Li₃He¹⁰⁺ as a long rectangle: a lower bound from the local energy of a combination of Slater functions

An electron moves around these fixed nuclei, with positions (x, y, z) in bohr:
  1: charge 2 at (1.21, 0.61, 0)
  2: charge 3 at (1.21, −0.39, 0)
  3: charge 3 at (−0.79, 0.61, 0)
  4: charge 3 at (−0.79, −0.39, 0)
E is the ground-state energy. In atomic units, without the constant repulsion between the nuclei, H = −∇²/2 + V, where V is the sum over the nuclei of −(charge)/(distance from the nucleus). Write Δ for ∇².
A variational calculation with many Gaussians gives E ≈ −10.62 (computed). The task is to prove a lower bound without a basis set.

Terms that are alike share a coefficient, and are written as sums:
  Σ is over all the nuclei
  Σ_A is over nucleus 1
  Σ_B is over nucleus 2
  Σ_K is over the pair (1, 2), 1.0 apart
  Σ_L is over the pair (3, 4), 1.0 apart
  Σ_M is over the pair (1, 3), 2.0 apart
  Σ_N is over the pair (2, 4), 2.0 apart
  Σ_O is over the pair (1, 4), 2.2 apart
  Σ_P is over the pair (2, 3), 2.2 apart
Inside a sum, a is the electron's distance from the first nucleus and b from the second. So |∇a| = 1 and Δa = 2/a, and c = ∇a·∇b is the cosine of the angle between the directions to the two nuclei. Also r² = x² + y² + z².

For a positive function P, which may have cusps but no kink across a surface, the local energy of φ = P is
  W = Hφ/φ = V − ΔP/(2P).
For any state ψ, integration by parts gives ⟨ψ|H − W|ψ⟩ = ∫|∇ψ − ψ∇φ/φ|²/2 ≥ 0, so E ≥ inf W (Barta's inequality). If P is a linear combination of fixed functions, W ≥ a given bound is one linear constraint on the coefficients for each point, so the best bound comes from linear programs, and needs no integrals. Only a few constraints are active. Adding a multiple of f to P changes W at the rate ((V − W)f − Δf/2)/P. The sum of these rates, weighted by the active constraints' Lagrange multipliers, is the rate at which the best bound starts to change, so it gives the coefficient's sign. The exception is an f that outgrows P far away, as a negative coefficient would then make P negative. Limits are for ε → 0⁺. Where W diverges, the constraint is that its leading coefficient is not negative, and the rates are those of that coefficient. The rates use the printed coefficients. Multipliers and optimized values are only computed. The multipliers add up to 1, apart from those where W diverges, and negligible ones are left out. “Proved” means that P > 0 and W ≥ the bound were verified for all configurations by interval arithmetic on boxes, with 1/r as a coordinate far away, and with each pole bounded through its coefficient. Proved bounds are rounded down, and the gaps and their percentages come from the bounds and E as printed.

Far away, W tends to −k²/2 if P falls off as exp(−kr), so the bound can only approach E if k ≤ √(−2E) ≈ 4.61. Start with equal orbitals on all the nuclei, P = Σ(exp(−4.2a)). At a nucleus, W has a pole with coefficient 4.2/P minus the charge. For one nucleus of each kind:
  nucleus 1: P ≈ 1.015, coefficient 2.138
  nucleus 2: P ≈ 1.015, coefficient 1.138
  nucleus 3: P ≈ 1.015, coefficient 1.138
  nucleus 4: P ≈ 1.015, coefficient 1.138
No pole is negative, and E ≥ −15 is proved, which leaves a gap of 4.4 to the computed E. W is lowest at (0.17, 0.07, 0), 1.1 from nuclei 2, 3 and 4, which is constraint (1).

Each new term comes from a scan of simple ones, with exponents and constants sized from the variational calculation. Every candidate in turn is added, with all the coefficients roughly optimized, and is set aside if that fails or makes them very large. One of the rest is picked by how close its bound comes to the computed E, with a penalty for a long formula. The other candidates shown are sampled afterwards, favouring those that gain, but leaving out any that beat it or nearly tie. Pairs of the candidates shown are tried too, though some may be skipped. A pair is kept only if it looks clearly better than those tried that include the term picked and have no tiny coefficient. The search also tries dropping a term that it added earlier. These tries are reported only when they are adopted.

Round 1. About 190 candidates are tried for a term βf, including these:
  f = Σ_O((a + b)² exp(−2.1a − 2.1b)), Δf = Σ_O((4(a + b)/a − 4.2(a + b)²/a + 4(a + b)/b − 4.2(a + b)²/b + 4(1 + c) − 16.8(1 + c)(a + b) + 8.82(1 + c)(a + b)²) exp(−2.1a − 2.1b)). It outgrows P far away, so on its own it needs β ≥ 0.
  f = Σ_N((a + b)² exp(−2.1a − 2.1b)), Δf = Σ_N((4(a + b)/a − 4.2(a + b)²/a + 4(a + b)/b − 4.2(a + b)²/b + 4(1 + c) − 16.8(1 + c)(a + b) + 8.82(1 + c)(a + b)²) exp(−2.1a − 2.1b)). It outgrows P far away, so on its own it needs β ≥ 0.
  f = Σ_L(ab exp(−2.1a − 2.1b)), Δf = Σ_L((2a/b + 2b/a − 4.2a(2 + c) − 4.2b(2 + c) + 2c + 8.82ab(1 + c)) exp(−2.1a − 2.1b)). It outgrows P far away, so on its own it needs β ≥ 0.
  f = x² exp(−6√(0.2 + r²)), Δf = (2 + 36r²x²/(0.2 + r²) + 6r²x²/((0.2 + r²)√(0.2 + r²)) − 42x²/√(0.2 + r²)) exp(−6√(0.2 + r²)).
  f = y exp(−6√(0.5 + r²)), Δf = (36r²y/(0.5 + r²) + 6r²y/((0.5 + r²)√(0.5 + r²)) − 30y/√(0.5 + r²)) exp(−6√(0.5 + r²)).
  f = Σ_L((a + b) exp(−2.1a − 2.1b)), Δf = Σ_L((2/a − 4.2(a + b)/a + 2/b − 4.2(a + b)/b − 8.4(1 + c) + 8.82(1 + c)(a + b)) exp(−2.1a − 2.1b)). It outgrows P far away, so on its own it needs β ≥ 0.
  f = Σ_M((a − b)² exp(−2.1a − 2.1b)), Δf = Σ_M((4(a − b)/a − 4.2(a − b)²/a − 4(a − b)/b − 4.2(a − b)²/b + 4(1 − c) + 8.82(1 + c)(a − b)²) exp(−2.1a − 2.1b)).
With all the coefficients optimized again:
  f | rate at (1) | best β | bound
  Σ_O((a + b)² exp(−2.1a − 2.1b)) | 8.9 | 8.1 | −13.9
  Σ_N((a + b)² exp(−2.1a − 2.1b)) | 8.8 | 7.3 | −14.2
  Σ_L(ab exp(−2.1a − 2.1b)) | 2.0 | 5.7 | −13.7
  x² exp(−6√(0.2 + r²)) | 0.45 | no gain (meaning under about 1% of what is left to gain)
  y exp(−6√(0.5 + r²)) | 0.57 | no gain
  Σ_L((a + b) exp(−2.1a − 2.1b)) | 2.6 | 4.6 | −13.9
  Σ_M((a − b)² exp(−2.1a − 2.1b)) | −0.70 | no gain
Some of their pairs, including the one that looked best, as βf + γg:
  f | g | best β, γ | bound
  Σ_O((a + b)² exp(−2.1a − 2.1b)) | Σ_L(ab exp(−2.1a − 2.1b)) | 0.49, 3.8 | −13.4
  Σ_N((a + b)² exp(−2.1a − 2.1b)) | x² exp(−6√(0.2 + r²)) | 6.5, 25 | −13.9
  Σ_L((a + b) exp(−2.1a − 2.1b)) | Σ_M((a − b)² exp(−2.1a − 2.1b)) | 4.9, 1.0 | −13.9
  Σ_N((a + b)² exp(−2.1a − 2.1b)) | Σ_L((a + b) exp(−2.1a − 2.1b)) | 4.2, 2.5 | −12.7
Keep Σ_N((a + b)² exp(−2.1a − 2.1b)) and Σ_L((a + b) exp(−2.1a − 2.1b)), so that P = Σ(exp(−4.2a)) + β Σ_N((a + b)² exp(−2.1a − 2.1b)) + γ Σ_L((a + b) exp(−2.1a − 2.1b)).
With γ = 2.5 and β = 4, E ≥ −12.8 is proved, which leaves a gap of 2.2.
At the optimum, the active constraints are:
  (1) (1.23, 0.09, 0), 0.48 from nucleus 2: multiplier 0.59
  (2) (−0.75, 0.36, 0), 0.25 from nucleus 3: multiplier 0.39
  (3) (−0.77, −0.27, 0), 0.12 from nucleus 4: multiplier 0.02

Round 2. About 190 candidates are tried for a term δf, including these:
  f = Σ_B(exp(−4.2a)/(1 + a)), Δf = Σ_B((−8.4/(a(1 + a)) + 17.64/(1 + a) − 2/(a(1 + a)²) + 8.4/(1 + a)² + 2/(1 + a)³) exp(−4.2a)).
  f = Σ_N(a² exp(−4.2b)), Δf = Σ_N((6 − 8.4a²/b + 17.64a² − 16.8ac) exp(−4.2b)).
  f = Σ_K(a exp(−4.2b)), Δf = Σ_K((2/a − 8.4a/b + 17.64a − 8.4c) exp(−4.2b)).
  f = Σ_K((a + b) exp(−2.1a − 2.1b)), Δf = Σ_K((2/a − 4.2(a + b)/a + 2/b − 4.2(a + b)/b − 8.4(1 + c) + 8.82(1 + c)(a + b)) exp(−2.1a − 2.1b)).
  f = Σ_K((a − b)² exp(−2.1a − 2.1b)), Δf = Σ_K((4(a − b)/a − 4.2(a − b)²/a − 4(a − b)/b − 4.2(a − b)²/b + 4(1 − c) + 8.82(1 + c)(a − b)²) exp(−2.1a − 2.1b)).
  f = Σ_O(exp(−2.1a − 2.1b)), Δf = Σ_O((−4.2/a − 4.2/b + 8.82(1 + c)) exp(−2.1a − 2.1b)).
With all the coefficients optimized again:
  f | rates at (1), (2), (3) | weighted sum | best δ | bound
  Σ_B(exp(−4.2a)/(1 + a)) | −0.53, −0.00085, −0.0018 | −0.31 | −0.34 | −12.60
  Σ_N(a² exp(−4.2b)) | −0.0016, −2.0, 14 | −0.50 | no gain
  Σ_K(a exp(−4.2b)) | −2.3, −0.0041, −0.011 | −1.4 | −0.41 | −12.27
  Σ_K((a + b) exp(−2.1a − 2.1b)) | 1.4, −0.010, −0.013 | 0.82 | 1.5 | −12.15
  Σ_K((a − b)² exp(−2.1a − 2.1b)) | −1.3, −0.00010, −0.00015 | −0.77 | −3.1 | −12.19
  Σ_O(exp(−2.1a − 2.1b)) | 0.0146, −0.0226, −0.0116 | −0.00043 | no gain
Keep Σ_K((a + b) exp(−2.1a − 2.1b)), so that P = Σ(exp(−4.2a)) + β Σ_N((a + b)² exp(−2.1a − 2.1b)) + γ Σ_L((a + b) exp(−2.1a − 2.1b)) + δ Σ_K((a + b) exp(−2.1a − 2.1b)).
With δ = 1, γ = 3 and β = 0.2, E ≥ −12.16 is proved, which leaves a gap of 1.5.

Round 3. So far k = 4.2. Try other values in P = Σ(exp(−ka)) + β Σ_N((a + b)² exp(−0.5ka − 0.5kb)) + γ Σ_L((a + b) exp(−0.5ka − 0.5kb)) + δ Σ_K((a + b) exp(−0.5ka − 0.5kb)), optimizing the coefficients for each:
  k = 3.3: −13.08
  k = 3.6: −12.71
  k = 4: −12.35
  k = 4.2: −12.15
  k = 4.3: −12.04
  k = 4.6: set aside (meaning that the optimization failed, or made a coefficient far larger)
Keep k = 4.3, so that P = Σ(exp(−4.3a)) + β Σ_N((a + b)² exp(−2.15a − 2.15b)) + γ Σ_L((a + b) exp(−2.15a − 2.15b)) + δ Σ_K((a + b) exp(−2.15a − 2.15b)).
With δ = 2, γ = 3.4 and β = 0.2, E ≥ −12.05 is proved, which leaves a gap of 1.4.
At the optimum, the active constraints are:
  (1) (−0.76, −0.13, 0), 0.26 from nucleus 4: multiplier 0.95
  (2) (0.28, −0.29, 0), 0.94 from nucleus 2: multiplier 0.05

Round 4. About 190 candidates are tried for a term ηf, including these:
  f = Σ_M((a − b)² exp(−2.15a − 2.15b)), Δf = Σ_M((4(a − b)/a − 4.3(a − b)²/a − 4(a − b)/b − 4.3(a − b)²/b + 4(1 − c) + 9.245(1 + c)(a − b)²) exp(−2.15a − 2.15b)).
  f = Σ_L((a + b)² exp(−2.15a − 2.15b)), Δf = Σ_L((4(a + b)/a − 4.3(a + b)²/a + 4(a + b)/b − 4.3(a + b)²/b + 4(1 + c) − 17.2(1 + c)(a + b) + 9.245(1 + c)(a + b)²) exp(−2.15a − 2.15b)).
  f = Σ_L(exp(−2.15a − 4.3b)), Δf = Σ_L((−4.3/a − 8.6/b + 4.6225(5 + 4c)) exp(−2.15a − 4.3b)).
  f = Σ_L(exp(−0.86a − 3.44b)), Δf = Σ_L((−1.72/a − 6.88/b + 0.7396(17 + 8c)) exp(−0.86a − 3.44b)).
  f = Σ_A(exp(−4.3a)), Δf = Σ_A((18.49 − 8.6/a) exp(−4.3a)).
  f = Σ_L(exp(−3a − 3b)), Δf = Σ_L((−6/a − 6/b + 18 + 18c) exp(−3a − 3b)).
With all the coefficients optimized again:
  f | rates at (1), (2) | weighted sum | best η | bound
  Σ_M((a − b)² exp(−2.15a − 2.15b)) | −0.040, −0.054 | −0.041 | no gain
  Σ_L((a + b)² exp(−2.15a − 2.15b)) | −0.77, 0.48 | −0.71 | no gain
  Σ_L(exp(−2.15a − 4.3b)) | 0.94, −0.041 | 0.89 | 3.4 | −11.73
  Σ_L(exp(−0.86a − 3.44b)) | 1.4, −0.14 | 1.3 | 0.014 | −12.02
  Σ_A(exp(−4.3a)) | −0.0020, −0.11 | −0.0074 | no gain
  Σ_L(exp(−3a − 3b)) | 0.61, −0.040 | 0.58 | 1.6 | −11.54
Keep Σ_L(exp(−3a − 3b)), so that P = Σ(exp(−4.3a)) + β Σ_N((a + b)² exp(−2.15a − 2.15b)) + γ Σ_L((a + b) exp(−2.15a − 2.15b)) + δ Σ_K((a + b) exp(−2.15a − 2.15b)) + η Σ_L(exp(−3a − 3b)).
With η = 1.6, δ = 2, γ = 3.4 and β = 2, E ≥ −11.56 is proved, which leaves a gap of 0.94.

Round 5. About 190 candidates are tried for a term ζf, including these:
  f = Σ_M((a − b)² exp(−2.15a − 2.15b)).
  f = Σ_M((b − a) exp(−4.3b)), Δf = Σ_M((−2/a + 2/b − 8.6(b − a)/b + 8.6(c − 1) + 18.49(b − a)) exp(−4.3b)).
  f = y exp(−6√(0.5 + r²)).
  f = Σ_K(b exp(−4.3a)), Δf = Σ_K((2/b − 8.6b/a + 18.49b − 8.6c) exp(−4.3a)).
With all the coefficients optimized again:
  f | best ζ | bound
  Σ_M((a − b)² exp(−2.15a − 2.15b)) | no gain
  Σ_M((b − a) exp(−4.3b)) | 0.14 | −11.38
  y exp(−6√(0.5 + r²)) | 4.8 | −11.51
  Σ_K(b exp(−4.3a)) | −0.39 | −11.52
Keep Σ_M((b − a) exp(−4.3b)), so that P = Σ(exp(−4.3a)) + β Σ_N((a + b)² exp(−2.15a − 2.15b)) + γ Σ_L((a + b) exp(−2.15a − 2.15b)) + δ Σ_K((a + b) exp(−2.15a − 2.15b)) + η Σ_L(exp(−3a − 3b)) + ζ Σ_M((b − a) exp(−4.3b)).
With ζ = 0.14, η = 1.6, δ = 2.1, γ = 2 and β = 2.2, E ≥ −11.4 is proved, which leaves a gap of 0.78.
At the optimum, the active constraints are:
  (1) (−0.52, −0.29, 0), 0.29 from nucleus 4: multiplier 0.59
  (2) (0.02, 0.8, 0), 0.83 from nucleus 3: multiplier 0.19
  (3) (1.17, −0.11, 0), 0.28 from nucleus 2: multiplier 0.15
  (4) (−0.97, 0.54, 0), 0.19 from nucleus 3: multiplier 0.07

Round 6. About 190 candidates are tried for a term κf, including these:
  f = Σ_M((a − b)² exp(−2.15a − 2.15b)).
  f = Σ_P(exp(−2.15a − 4.3b)), Δf = Σ_P((−4.3/a − 8.6/b + 4.6225(5 + 4c)) exp(−2.15a − 4.3b)).
  f = Σ_O((a + b) exp(−2.15a − 2.15b)), Δf = Σ_O((2/a − 4.3(a + b)/a + 2/b − 4.3(a + b)/b − 8.6(1 + c) + 9.245(1 + c)(a + b)) exp(−2.15a − 2.15b)).
  f = Σ_O((b − a) exp(−4.3b)), Δf = Σ_O((−2/a + 2/b − 8.6(b − a)/b + 8.6(c − 1) + 18.49(b − a)) exp(−4.3b)).
  f = Σ_K((a² − b²) exp(−6a)), Δf = Σ_K((−36a + 12b²/a + 36a² − 36b² + 24bc) exp(−6a)).
With all the coefficients optimized again:
  f | rates at (1), (2), (3), (4) | weighted sum | best κ | bound
  Σ_M((a − b)² exp(−2.15a − 2.15b)) | −0.024, −0.31, −0.042, −0.067 | −0.084 | −0.48 | −11.36
  Σ_P(exp(−2.15a − 4.3b)) | −0.0050, 0.014, −0.00025, −0.020 | −0.0017 | no gain
  Σ_O((a + b) exp(−2.15a − 2.15b)) | 0.051, 0.27, −0.048, −0.066 | 0.070 | 1.8 | −11.30
  Σ_O((b − a) exp(−4.3b)) | 2.0, 0.10, −0.0027, 0.58 | 1.2 | 0.12 | −11.36
  Σ_K((a² − b²) exp(−6a)) | −0.00013, 0.086, 0.11, 0.000075 | 0.033 | 0.48 | −11.37
Keep Σ_O((a + b) exp(−2.15a − 2.15b)), so that P = Σ(exp(−4.3a)) + β Σ_N((a + b)² exp(−2.15a − 2.15b)) + γ Σ_L((a + b) exp(−2.15a − 2.15b)) + δ Σ_K((a + b) exp(−2.15a − 2.15b)) + η Σ_L(exp(−3a − 3b)) + ζ Σ_M((b − a) exp(−4.3b)) + κ Σ_O((a + b) exp(−2.15a − 2.15b)).
With κ = 2, ζ = 0.1, η = 1.5, δ = 3, γ = 2.8 and β = 0.22, E ≥ −11.33 is proved, which leaves a gap of 0.71.
At the optimum, the active constraints are:
  (1) (1.161, −0.135, 0), 0.26 from nucleus 2: multiplier 0.55
  (2) (−0.42, −0.41, 0), 0.37 from nucleus 4: multiplier 0.34
  (3) (−0.78, 0.4, 0), 0.21 from nucleus 3: multiplier 0.07
  (4) (−0.13, 0.74, 0), 0.67 from nucleus 3: multiplier 0.04

Round 7. The term Σ_N((a + b)² exp(−2.15a − 2.15b)) now adds little, as the others alone can reach −11.33.
Drop it, so that P = Σ(exp(−4.3a)) + γ Σ_L((a + b) exp(−2.15a − 2.15b)) + δ Σ_K((a + b) exp(−2.15a − 2.15b)) + η Σ_L(exp(−3a − 3b)) + ζ Σ_M((b − a) exp(−4.3b)) + κ Σ_O((a + b) exp(−2.15a − 2.15b)).
With κ = 3, ζ = 0.1, η = 1.4, δ = 3 and γ = 2.3, E ≥ −11.34 is proved, which leaves a gap of 0.72.
At the optimum, the active constraints are:
  (1) (1.16, −0.14, 0), 0.25 from nucleus 2: multiplier 0.67
  (2) (−0.35, −0.65, 0), 0.51 from nucleus 4: multiplier 0.18
  (3) (0.51, −0.73, 0), 0.78 from nucleus 2: multiplier 0.12
  (4) (−0.76, 0.36, 0), 0.25 from nucleus 3: multiplier 0.03

Round 8. About 190 candidates are tried for a term βf, including these:
  f = Σ_P((a − b)² exp(−2.15a − 2.15b)), Δf = Σ_P((4(a − b)/a − 4.3(a − b)²/a − 4(a − b)/b − 4.3(a − b)²/b + 4(1 − c) + 9.245(1 + c)(a − b)²) exp(−2.15a − 2.15b)).
  f = Σ_P(exp(−0.86a − 3.44b)), Δf = Σ_P((−1.72/a − 6.88/b + 0.7396(17 + 8c)) exp(−0.86a − 3.44b)).
  f = Σ_P(exp(−2.15a − 2.15b)), Δf = Σ_P((−4.3/a − 4.3/b + 9.245(1 + c)) exp(−2.15a − 2.15b)).
  f = x² exp(−6√(0.2 + r²)).
With all the coefficients optimized again:
  f | rates at (1), (2), (3), (4) | weighted sum | best β | bound
  Σ_P((a − b)² exp(−2.15a − 2.15b)) | 0.12, −0.018, 0.077, 0.093 | 0.089 | 3.9 | −11.18
  Σ_P(exp(−0.86a − 3.44b)) | −0.0047, −0.025, −0.00068, 0.21 | −0.0014 | no gain
  Σ_P(exp(−2.15a − 2.15b)) | 0.011, −0.0044, 0.089, 0.00018 | 0.017 | 3.9 | −11.31
  x² exp(−6√(0.2 + r²)) | −0.0077, 0.0022, 0.016, −0.0090 | −0.0031 | no gain
Keep Σ_P((a − b)² exp(−2.15a − 2.15b)), so that P = Σ(exp(−4.3a)) + γ Σ_L((a + b) exp(−2.15a − 2.15b)) + δ Σ_K((a + b) exp(−2.15a − 2.15b)) + η Σ_L(exp(−3a − 3b)) + ζ Σ_M((b − a) exp(−4.3b)) + κ Σ_O((a + b) exp(−2.15a − 2.15b)) + β Σ_P((a − b)² exp(−2.15a − 2.15b)).
With β = 4, κ = 7, ζ = 0.04, η = 1.7, δ = 3 and γ = 2.1, E ≥ −11.2 is proved, which leaves a gap of 0.58.

In all, P = Σ(exp(−4.3a)) + 2.1 Σ_L((a + b) exp(−2.15a − 2.15b)) + 3 Σ_K((a + b) exp(−2.15a − 2.15b)) + 1.7 Σ_L(exp(−3a − 3b)) + 0.04 Σ_M((b − a) exp(−4.3b)) + 7 Σ_O((a + b) exp(−2.15a − 2.15b)) + 4 Σ_P((a − b)² exp(−2.15a − 2.15b))
gives E ≥ −11.2. The gap is 5.5% of the binding energy, −E.